Closed-form bounds for a 15-site piece of the square lattice in the Hubbard model

The sites, with one orbital each, lie on a square grid:

 1   2   3   4
 5       6   7   8
 9  10  11  12  13
        14  15

The 19 nearest-neighbour bonds are 1–2–3–4, 6–7–8, 9–10–11–12–13, 14–15, 1–5, 3–6, 4–7, 5–9, 6–11, 7–12, 8–13, 11–14 and 12–15. The Hamiltonian is H = −t Σ hᵢⱼ + U Σ nᵢ↑nᵢ↓, where hᵢⱼ = Σσ (c†ᵢσ cⱼσ + h.c.) hops along a bond. Here t = 1 and U = 1, so energies are in units of t.

We bracket E₀, the lowest energy of this finite lattice model with 15 electrons, from the bond graph and its spectrum. Working figures are rounded, while bounds come from interval arithmetic.

Bounds are rounded outwards (lower ones down, upper ones up), and working figures to the nearest. Gaps and percentages come from the printed bounds.

The graph is bipartite, with the eight sites 2, 4, 5, 6, 8, 10, 12 and 14 on one sublattice and seven on the other, so by Lieb's theorem the ground state has spin 1/2. Its adjacency matrix A has one zero eigenvalue, and the others are ±x, where y = x² solves y⁷ − 19y⁶ + 129y⁵ − 405y⁴ + 609y³ − 396y² + 76y − 3 = 0. So x = 2.9244, 1.9216, 1.8175, 1.3855, 1.1195, 0.4753 and 0.2300. Dropping the repulsion gives E₀ ≥ −2Σx ≥ −19.748.

At half filling the repulsion equals 0.5Σ(nᵢ − 1)². Give each site all of its repulsion and half of each hop. Its d neighbours act as one orbital with hopping √d/2, so that star's lowest energy is 0.25 − √(0.0625 + d). With 10 of degree 2, two of degree 3 and three of degree 4, E₀ ≥ −10×1.1862 − 2×1.5000 − 3×1.7656 = −20.1588, which is below −2Σx.

Langer and Mattis's bound splits H − 3.75 by spin, into two copies of Tσ + 0.25Σsᵢ(nᵢσ − ½), where Tσ is one spin's hopping and sᵢ = 2nᵢ,−σ − 1 = ±1 is conserved. With s the diagonal matrix of those signs, each is at least −½tr√(A² + 0.0625 − 0.25(As + sA)). Changing sign on one sublattice reverses only the last term, so by concavity it can be dropped:
E₀ ≥ 3.75 − tr√(A² + 0.0625) ≈ 3.75 − 2(2.9351 + 1.9378 + 1.8346 + 1.4079 + 1.1471 + 0.5370 + 0.3397) − 0.25 = −16.7784, and the certified bound is E₀ ≥ −16.779.

For upper bounds, let the two spins fill the negative levels of −A with opposite staggered potentials ±Δ. At Δ = 0.1, with ω = √(x² + Δ²), each eigenvalue ±x contributes −x²/ω to the hopping energy and Δ/ω to the total staggered moment.

x | eigenvalues | ω | x²/ω | Δ/ω
2.9244 | 2 | 2.9261 | 2.9227 | 0.0342
1.9216 | 2 | 1.9242 | 1.9190 | 0.0520
1.8175 | 2 | 1.8202 | 1.8148 | 0.0549
1.3855 | 2 | 1.3891 | 1.3819 | 0.0720
1.1195 | 2 | 1.1240 | 1.1150 | 0.0890
0.4753 | 2 | 0.4857 | 0.4651 | 0.2059
0.2300 | 2 | 0.2508 | 0.2109 | 0.3987
0.0000 | 1 | 0.1000 | 0.0000 | 1.0000

The hopping energy is −19.6588, and the moment per site is m = 0.18756. Each site's double occupancy is (1 − mᵢ²)/4, and uneven moments only lower the total, so this spin-density wave's repulsion is at most 3.75(1 − m²) ≈ 3.6181, and E₀ ≤ −16.040. A self-consistent unrestricted determinant reaches −16.093, with |n↑ − n↓| = 0.39 (8, 14), 0.37 (12), 0.09 (13, 15), 0.04 (4, 6), 0.03 (3, 7, 10) and 0.02 (1, 2, 5, 9, 11) on the sites in brackets.

A product of singlets puts the two-electron ground state on 1–5, 3–6, 4–7, 8–13, 9–10, 11–14 and 12–15 (0.5 − √4.25 = −1.56155 each), and leaves one electron on site 2. The other 12 bonds average to zero, so E₀ ≤ −10.930.

With the unrestricted determinant, −16.779 ≤ E₀ ≤ −16.093, a gap of 4.3% of that state's binding energy from separate sites. The ground state is also a trial state at any other U′, with energy E₀ + (U′ − 1)D, where D = Σ⟨nᵢ↑nᵢ↓⟩. Langer and Mattis's bound is −19.748 at U′ = 0 and −12.787 at U′ = 3, so (−12.787 + 16.093)/2 ≤ D ≤ (−16.093 + 19.748)/1. The mean double occupancy D/15 therefore lies between 0.110 and 0.244.